Is there a complete gap above band 4 of a square lattice with plane group p4gm?

An atom in the infinite continuum has H = −∇² + V with

V = −12 (sin 4x sin y − sin x sin 4y).

Lengths are in units of a/2π and energies of (2πħ/a)²/2m, for a square of side a. Reciprocal vectors G = (h, j) have integer entries, and |G|² = h² + j². Bound Δ = min E₅(k) − max E₄(k), over the whole Brillouin zone of the primitive cell.

Bounds are rounded outwards (lower ones down, upper ones up), and squared distances are rounded up. Percentages and bounds on Δ come from the printed numbers, unless marked “before rounding” or “by slope”.

Term by term V ≥ −(12×2) = −24, and subdividing the cell proves V ≥ v = −22.3.

Symmetry and time reversal leave 1/8 of the zone, a triangle with corners Γ = (0, 0), X = (1/2, 0) and M = (1/2, 1/2), where |k|² ≤ 1/2. Plane waves up to a cutoff give upper bounds. On the rest H(k) ≥ d(G) = (|G| − |k|max)² − 22.3. If every d exceeds −2.7, subtracting Σ V|G⟩⟨G|V/(d + 2.7) over them (Schur) gives a lower matrix, whose levels below −2.7 are lower bounds at every k. Where a coarse search puts the edges, the two matrices give:

G² up to | waves | least d | E₄ at M | E₅ at Γ
2 | 9 | (√4 − 0.707)² − 22.3 ≈ −20.6 | ≤ 0.51, no lower bound | ≤ 1.01, no lower bound
5 | 21 | (√8 − 0.707)² − 22.3 ≈ −17.8 | ≤ 0.29, no lower bound | ≤ 0.23, no lower bound
13 | 45 | (√16 − 0.707)² − 22.3 ≈ −11.5 | ≤ −1.78, no lower bound | ≤ −1.10, no lower bound
29 | 97 | (√32 − 0.707)² − 22.3 ≈ 2.2 | [−7.52, −4.38] | [−4.37, −2.60]
53 | 177 | (√58 − 0.707)² − 22.3 ≈ 25.4 | [−5.45, −5.23] | [−2.884, −2.791]
90 | 293 | (√97 − 0.707)² − 22.3 ≈ 61.3 | [−5.373, −5.360] | [−2.8396, −2.8331]

With 293 waves, the symmetry points and corners show that Δ ≤ −2.83 + 5.35 = 2.52:

k | levels for V = 0 | lower bands, roughly | E₄ | E₅
Γ | 0, 1 (×4) | −5.4, −5.4, −5.4 | [−5.35, −5.33] | [−2.84, −2.83]
X | 1/4 (×2), 5/4 (×4) | −5.4, −5.4, −5.3 | [−5.36, −5.34] | [−2.82, −2.81]
M | 1/2 (×4), 5/2 (×8) | −5.4, −5.4, −5.4 | [−5.38, −5.36] | [−2.82, −2.81]

In between, use that H(k) − |k|² is affine in k. Cut the domain into six cells and freeze the four lowest states of each centre. Their top Ritz value is at least E₄ and convex in k, so the corners prove E₄ ≤ −5.30:

corners | top Ritz value there
Γ, (1/4, 0), (1/8, 1/8) | −5.31, −5.32, −5.33
(1/8, 1/8), (1/4, 0), (1/4, 1/4) | −5.33, −5.32, −5.32
(1/4, 0), (3/8, 1/8), (1/4, 1/4) | −5.32, −5.33, −5.32
(1/4, 0), X, (3/8, 1/8) | −5.32, −5.32, −5.33
(1/4, 1/4), X, (1/2, 1/4) | −5.30, −5.30, −5.33
(1/4, 1/4), (1/2, 1/4), M | −5.30, −5.33, −5.32

For E₅, cut the domain afresh, and in each cell add to the lower matrix a large multiple of the projector on the centre's four lowest states. That has rank four, so the least eigenvalue μ is still at most E₅. For any point c, μ − |k − c|² is concave in k, so its least value at the corners bounds the whole cell. With rounded entries this gives E₅ ≥ −2.87:

corners | μ there | c | squared distance to c | least difference
Γ, (1/4, 0), (1/8, 1/8) | −2.84, −2.84, −2.84 | (0.12, 0) | 0.02, 0.02, 0.02 | −2.86
(1/8, 1/8), (1/4, 0), (1/4, 1/4) | −2.84, −2.84, −2.84 | (0.25, 0.12) | 0.02, 0.02, 0.02 | −2.86
(1/4, 0), X, (1/4, 1/4) | −2.84, −2.83, −2.83 | (0.36, 0.11) | 0.03, 0.04, 0.04 | −2.87
(1/4, 1/4), X, (1/2, 1/4) | −2.83, −2.82, −2.82 | (0.36, 0.14) | 0.03, 0.04, 0.04 | −2.86
(1/4, 1/4), (1/2, 1/4), (3/8, 3/8) | −2.84, −2.82, −2.83 | (0.34, 0.25) | 0.01, 0.03, 0.02 | −2.85
(3/8, 3/8), (1/2, 1/4), M | −2.83, −2.82, −2.82 | (0.46, 0.38) | 0.01, 0.02, 0.02 | −2.84

Conversely, E₄ ≥ −5.341 at Γ and E₅ ≤ −2.8331 there too, so Δ ≤ 2.5079. The slack is the distance to that, as a share of its size. Now bisect the worst cell repeatedly, each half keeping its parent's bound if that is better. Here the corner values and distances aren't rounded. For comparison, the last column uses only that √(E + 22.3) has slope at most 1 in k, with at least as many cells.

cells | max E₄ ≤ | min E₅ ≥ | Δ ≥ | slack | time | Δ ≥, by slope
1 + 1 | −5.18 | −2.97 | 2.21 | 12% | 44 ms | −3.85
6 + 6 | −5.307 | −2.858 | 2.449 | 2.3% | 0.3 s | −0.66
24 + 24 | −5.332 | −2.841 | 2.491 | 0.67% | 1.3 s | 0.93

So 2.491 ≤ Δ ≤ 2.5079, and the gap is complete. Before rounding, the cutoff's uncertainty in the two levels behind the upper bound makes up 72% of this interval. The cells that could still hold the edges are too spread out to locate them.

The same proof at other depths gives:

V scaled by | max E₄ | min E₅ | Δ
0.25 | [1.03, 1.04] | [0.76, 0.77] | [−0.28, −0.26]
0.5 | [−0.22, −0.21] | [0.05, 0.06] | [0.26, 0.28]
0.75 | [−2.50, −2.49] | [−1.16, −1.15] | [1.33, 1.35]
1 | [−5.341, −5.332] | [−2.841, −2.8331] | [2.491, 2.5079]

The gap opens between 0.25 and 0.5 times this depth.